Weighted cluster bounds for the t–J model on a chain with triangles and four sites per cell at n = 3/4

Spin-½ electrons move on an infinite one-dimensional lattice with sites A, B, C and D in each cell, and the operators c are projected so that no site is doubly occupied. Each cell's bonds, with the far end's cell offset in brackets, are of four types:
  α: A–B, A–B(1)
  β: A–C, A–D
  γ: B–C, D–B(1)
  δ: C–D
Coordination numbers are 4 for A and B, and 3 for C and D.

  H = Σ_bonds [−t T_ij + J(S_i·S_j − (1/4) n_i n_j)],

with T_ij = Σ_σ (c†_iσ c_jσ + h.c.), n_i = n_i↑ + n_i↓ and S_i the spin at i. Here t = −1 and J = 1. There are n = 3/4 electrons per site, or 3 per cell, and e is the ground-state energy per site. How well do clusters of 2 to 10 sites bound e from below?

Bounds are rounded outwards (lower ones down, upper ones up), and a tiny safety margin can shift even round values. Unless stated otherwise, gaps and percentages come from the printed numbers.

Single bonds. First write H as a sum of two-site operators h.
  α, 2 per cell (1 = A, 2 = B): h = T_12 + S_1·S_2 − 0.25 n_1 n_2. With N = 0 to 2 electrons the lowest levels are 0, −1 and −1.
  β, 2 per cell (1 = A, 2 = C): the same h as α.
  γ, 2 per cell (1 = B, 2 = C): the same h as α.
  δ, 1 per cell (1 = C, 2 = D): the same h as α.
The minima add, so e ≥ [2 × (−1) + 2 × (−1) + 2 × (−1) − 1]/4 = −1.7500.

Upper bounds come from trial states. Uncorrelated sites, filled at random, have energy −63/256. A Fermi sea with one fixed spin direction on each site (a net spin of 0.12 per site) gives e ≤ −0.8376. Matrix-product states of bond dimension 16, 40 and 100 give e ≤ −1.0147, −1.0174 and −1.0175. A gap is the distance from a lower bound to −1.0175, relative to the energy −63/256 + 1.0175 ≈ 0.7714 gained over the uncorrelated sites.

Anderson's clusters. Averaging a ground state over the lattice's symmetries keeps its energy and gives equivalent terms equal means. The equivalent sites are C ~ D. So if a cluster operator h has the same total coefficient, for each type of term, as one cell of H − μ Σ n_i, then 4e − 3μ = ⟨h⟩, which is at least the lowest level λ of h over all sectors of particle number and Sᶻ. Each bound has its own best μ, and a cluster's means refer to a mixture of the lowest states of h with the right density. Several clusters (I, II, …) may share h, and then their λ add. In equal sharing, each of them counts once for every symmetric copy that it has per cell. The table gives the lower bound on e when each total is shared equally, and when the shares are optimized. Sites are named by position, so B1 is site B of cell 1.
row | sites | shape | bonds | largest sector | equal weights | optimized | gap | seconds
(a) | A0 B0 C0; A0 C0 D0 | triangle; triangle | 1α 1β 1γ; 2β 1δ | 6 | −1.2813 | −1.2002 | 24% | 0.1
(b) | A0 B0 C0 D0 | two triangles | 1α 2β 1γ 1δ | 12 | −1.1661 | −1.1438 | 16% | 0.1
(c) | A0 B0 C0 D0 B1 | three triangles | 2α 2β 2γ 1δ | 30 | −1.1051 | −1.1051 | 11% | <0.1
(d) | A0 C0 D0 A1 B1 C1 | three triangles | 2α 3β 2γ 1δ | 90 | −1.1108 | −1.0758 | 7.6% | 0.3
(e) | A0 B0 C0 D0 B1 C1 | three triangles, one dangling site | 2α 2β 3γ 1δ | 90 | −1.1188 | −1.0863 | 8.9% | 0.2
(f) | A0 C0 D0 A1 B1 C1 D1 | four triangles | 2α 4β 2γ 2δ | 210 | −1.1092 | −1.0651 | 6.2% | 0.2
(g) | A0 B0 C0 D0 A1 B1 C1 | four triangles | 3α 3β 3γ 1δ | 210 | −1.1076 | −1.0516 | 4.4% | 0.5
(h) | A0 B0 C0 D0 A1 B1 C1 D1 | five triangles | 3α 4β 3γ 2δ | 560 | −1.0987 | −1.0432 | 3.3% | 2
(i) | A0 B0 C0 D0 A1 B1 C1 D1 B2 | six triangles | 4α 4β 4γ 2δ | 1680 | −1.0617 | −1.0349 | 2.3% | 1
(j) | A0 C0 D0 A1 B1 C1 D1 A2 B2 C2 | six triangles | 4α 5β 4γ 2δ | 4200 | −1.0700 | −1.0348 | 2.2% | 23
(k) | A0 B0 C0 D0 A1 B1 C1 D1 B2 C2 | six triangles, one dangling site | 4α 4β 5γ 2δ | 4200 | −1.0754 | −1.0336 | 2.1% | 20
With equal weights (d), (e), (f), (g), (j) and (k) each lose to some smaller cluster. Optimized, (g) with 7 sites beats every equal-weight row.

Number the sites as listed, from 1. Row (a) has bonds α 12, β 13, γ 23 in I and β 12 13, δ 23 in II. Its optimized weights, at μ = 0.62, round to
  h on I = 2 T_12 + 1.6 T_13 + 2 T_23 + 2 S_1·S_2 + 1.26 S_1·S_3 + 2 S_2·S_3 − 0.5 n_1 n_2 − 0.49 n_1 n_3 − 0.5 n_2 n_3 − 0.59 n_1 − 0.62 n_2 − 0.69 n_3.
  h on II = 0.4(T_12 + T_13)/2 + T_23 + 0.74(S_1·S_2 + S_1·S_3)/2 + S_2·S_3 − 0.01(n_1 n_2 + n_1 n_3)/2 − 0.25 n_2 n_3 − 0.03 n_1 − 0.55(n_2 + n_3)/2.
With 0, 1, 2, … electrons the lowest levels are about 0.00, −2.77, −5.072, −5.075 on I; 0.00, −1.28, −1.590, −1.590 on II. The proved minima give e ≥ [−5.0751 − 1.5901 + 0.62 × 3]/4 = −1.2013. A separate certificate, not shown, has less rounded coefficients, and its own minima over all particle numbers give −1.2002.

Row (b) has bonds α 12, β 13 14, γ 23, δ 34. Its optimized weights, at μ = 0.3, round to
  h = 2 T_12 + 1.09 T_13 + 0.91 T_14 + 2 T_23 + T_34 + 2 S_1·S_2 + 1.32 S_1·S_3 + 0.68 S_1·S_4 + 2 S_2·S_3 + S_3·S_4 − 0.5 n_1 n_2 − 0.72 n_1 n_3 + 0.22 n_1 n_4 − 0.5 n_2 n_3 − 0.25 n_3 n_4 − 0.3 n_1 − 0.3 n_2 − 0.11 n_3 − 0.49 n_4.
The levels are about 0.00, −2.92, −5.476, −5.475, −5.473. The proved minimum gives e ≥ [−5.4758 + 0.3 × 3]/4 ≥ −1.1440. A separate certificate with less rounded coefficients gives −1.1438.

Row (i) has bonds α 12 16 56 59, β 13 14 57 58, γ 23 46 67 89, δ 34 78. In its certificate, at μ = −0.06, h is the sum over rows of the coefficient times the average of the operators.
operators | equal share | mean at equal shares (uncertified) | optimized coefficient, rounded
T_ij on α bonds, total 2:
  T_12, T_59 | 1/2 | −0.30 | 0.48
  T_16, T_56 | 1/2 | −0.26 | 1.52
T_ij on β bonds, total 2:
  T_13, T_58 | 1/2 | −0.21 | 0.84
  T_14, T_57 | 1/2 | −0.33 | 1.16
T_ij on γ bonds, total 2:
  T_23, T_89 | 1/2 | −0.54 | 0.33
  T_46, T_67 | 1/2 | −0.34 | 1.67
S_i·S_j on α bonds, total 2:
  S_1·S_2, S_5·S_9 | 1/2 | −0.27 | 0.44
  S_1·S_6, S_5·S_6 | 1/2 | −0.22 | 1.56
n_i n_j on α bonds, total −0.5:
  n_1 n_2, n_5 n_9 | 1/2 | 0.54 | −0.04
  n_1 n_6, n_5 n_6 | 1/2 | 0.61 | −0.46
S_i·S_j on β bonds, total 2:
  S_1·S_3, S_5·S_8 | 1/2 | 0.005 | 0.75
  S_1·S_4, S_5·S_7 | 1/2 | 0.04 | 1.25
n_i n_j on β bonds, total −0.5:
  n_1 n_3, n_5 n_8 | 1/2 | 0.56 | 0.13
  n_1 n_4, n_5 n_7 | 1/2 | 0.56 | −0.63
S_i·S_j on γ bonds, total 2:
  S_2·S_3, S_8·S_9 | 1/2 | −0.08 | 0.47
  S_4·S_6, S_6·S_7 | 1/2 | −0.09 | 1.53
n_i n_j on γ bonds, total −0.5:
  n_2 n_3, n_8 n_9 | 1/2 | 0.43 | −0.46
  n_4 n_6, n_6 n_7 | 1/2 | 0.54 | −0.04
n_i on B, total 0.06:
  n_2, n_9 | 2/3 | 0.70 | 0.29
  n_6 | 1/3 | 0.77 | −0.23
n_i on C and D, total 0.12:
  n_3, n_8 | 1/2 | 0.72 | 0.17
  n_4, n_7 | 1/2 | 0.74 | −0.05
The terms that leave no choice add (T_34 + T_78)/2 + (S_3·S_4 + S_7·S_8)/2 − 0.25(n_3 n_4 + n_7 n_8)/2 + 0.06(n_1 + n_5)/2.
The levels are about 0.00, −1.58, −2.57, −3.12, −3.85, −3.90, −3.958, −3.961, −3.89, −3.38. The proved minimum gives e ≥ [−3.9609 − 0.06 × 3]/4 ≥ −1.0353. A separate certificate with less rounded coefficients gives −1.0349. Equal weights let ⟨T_46⟩ exceed ⟨T_23⟩ by 0.20, and the optimum brings both to about −0.41.

Reweighting (i) gains 0.0268, or 61% of its gap at equal weights. By the unrounded bounds of separate runs, reweighting only T_ij gives 29% of that gain, only n_i n_j gives 13%, only n_i gives 4% and only S_i·S_j gives 2%. Reweighting all but T_ij gives 50%, all but n_i n_j gives 97%, all but n_i gives over 99% and all but S_i·S_j gives 52%.

The gap 0.0174 of (i) splits among the terms of H by the difference of their uncertified means:
term | coefficient per site | mean in the bound | in the best trial state | part of the gap
T_ij on α bonds | 0.5 | −0.4023 | −0.3740 | 0.0142
T_ij on β bonds | 0.5 | −0.2118 | −0.1815 | 0.0152
T_ij on γ bonds | 0.5 | −0.4081 | −0.4302 | −0.0111
T_ij on δ bonds | 0.25 | −0.2646 | −0.2456 | 0.0048
S_i·S_j on α bonds | 0.5 | −0.1574 | −0.1441 | 0.0067
n_i n_j on α bonds | −0.125 | 0.4598 | 0.4680 | −0.0010
S_i·S_j on β bonds | 0.5 | −0.0366 | −0.0603 | −0.0119
n_i n_j on β bonds | −0.125 | 0.5588 | 0.5756 | −0.0021
S_i·S_j on γ bonds | 0.5 | −0.0716 | −0.0712 | 0.0002
n_i n_j on γ bonds | −0.125 | 0.4852 | 0.4710 | 0.0018
S_i·S_j on δ bonds | 0.25 | −0.3974 | −0.3944 | 0.0008
n_i n_j on δ bonds | −0.0625 | 0.6008 | 0.6022 | −0.0001
These approximate parts add up to 0.0175.

Result: −1.0336 ≤ e ≤ −1.0175, a gap of 2.1%. The lower bound comes from row (k), by a separate certificate that is not shown. The best mean-field energy found, −0.8376, is too high by 0.1799 to 0.1960.